Gap of an XYZ ferromagnet at its factorizing field on the anisotropic honeycomb lattice

Spins ½ sit on the anisotropic honeycomb lattice (each site has 2 zigzag bonds and 1 vertical bond). H sums a term h over the bonds: P + (1/2)Q on zigzag bonds and P + Q on vertical bonds, where P projects on 3|↑↑⟩ − 4|↓↓⟩ and Q on the singlet. Bound the least nonzero level Δ in the limit of large tori.

All bounds are rounded outwards (lower ones down, upper ones up). The percentage width comes from the printed bounds.

In Pauli matrices, h = 3/8 − (73/200)XX′ + (23/200)YY′ + (1/8)ZZ′ − (7/100)(Z + Z′) on zigzag bonds and h = 1/2 − (49/100)XX′ − (1/100)YY′ − (7/100)(Z + Z′) on vertical bonds. The two uniform products of |↑⟩ ± (√3/2)|↓⟩ have zero energy, and overlap by 1/7 per site.

Upper bounds. Call one ground state's spin 0 and the orthogonal spin 1. Then h on zigzag bonds gives 01 the energy 73/100 and 11 the energy 1/25, with amplitude 23/100 for 01 ↔ 10 and −2√3/25 for 01 ↔ 11; h on vertical bonds gives 01 the energy 49/50 and 11 the energy 1/25, with amplitude −1/50 for 01 ↔ 10 and −2√3/25 for 01 ↔ 11. Waves of a few flips become orthogonal to both ground states on large tori. One flip spread evenly over all sites costs 2 × 24/25 + 1 × 24/25 = 72/25. The normalized uniform waves of one flip, two on zigzag bonds and two on vertical bonds have the matrix [[72/25,−4√3/25,−2√6/25], [−4√3/25,173/50,0], [−2√6/25,0,74/25]], whose lowest level gives Δ ≤ 2.66. The best one-flip Bloch wave found gives Δ ≤ 1.97. Bloch waves of all configurations within 1, 2 moves of one flip (5, 17 per cell, 0.04 s) give 1.93, 1.92, and 95.7% of the best one's weight is on single flips. Allowing up to 5 moves gains nothing in the first 3 digits.

Lower bounds come from H² ≥ γH. In H², products of disjoint bonds are ≥ 0, and adjacent ones obey {h,h′} ≥ −c(h + h′), with c set by the worse parity sector of three spins:
vertical then zigzag, on ↑↑↑, ↓↓↑, ↓↑↓, ↑↓↓: h + h′ = [[72,−48,0,−48], [−48,89,−25,0], [0,−25,75,−50], [−48,0,−50,114]]/100, {h,h′} = [[1296,−1464,1800,−2064], [−1464,1600,−1425,1777], [1800,−1425,1250,−2225], [−2064,1777,−2225,3200]]/5000, c = 0.1521 ≤ 0.153
zigzag then zigzag, on ↓↑↑, ↑↓↑, ↑↑↓, ↓↓↓: h + h′ = [[61,−25,0,−48], [−25,50,−25,0], [0,−25,61,−48], [−48,0,−48,128]]/100, {h,h′} = [[1800,−1525,2929,−4272], [−1525,1250,−1525,2400], [2929,−1525,1800,−4272], [−4272,2400,−4272,8192]]/10000, c = 0.1851 ≤ 0.186
Also (1/2)h ≤ h² ≤ h on zigzag bonds and h² = h on vertical bonds. So the weakest bonds, the zigzag ones, are left with γ = 1/2 − 2 × 0.186 − 2 × 0.153 ≈ −0.18, which proves nothing.

Knabe's argument squares the star of bonds at each site, which counts each adjacent pair once and each h² twice. The star of 3 has gap ≥ 0.648. Then each bond is left with γ = 0.648 + 0.648 − 1, and Δ ≥ 0.296.
The hexagons of bonds have gap ≥ 1.134. Square each instead, correct the count of h², and pay c for the adjacent pairs left over. Then each bond is left with γ = 2 × 1.134 − 1, and Δ ≥ 1.268.

A semidefinite program instead splits H² − γH, sharing out its nearby products and each P and Q among clusters so that every cluster's operator is ≥ 0:
clusters added | shapes so far | unknown weights | Δ ≥ | seconds
three connected sites | 2 | 6 | 0.175 | 0.02
a site with its neighbours and all their mutual bonds | 3 | 12 | 0.568 | 0.03
loops of 6 sites | 4 | 22 | 1.52 | 0.06
all connected sets of 4 | 9 | 55 | 1.53 | 0.1
all connected sets of 5 | 19 | 183 | 1.56 | 0.3
Without the products of disjoint bonds, the last row would give 0.570.

So 1.56 ≤ Δ ≤ 1.92, a width of 19% of the upper bound.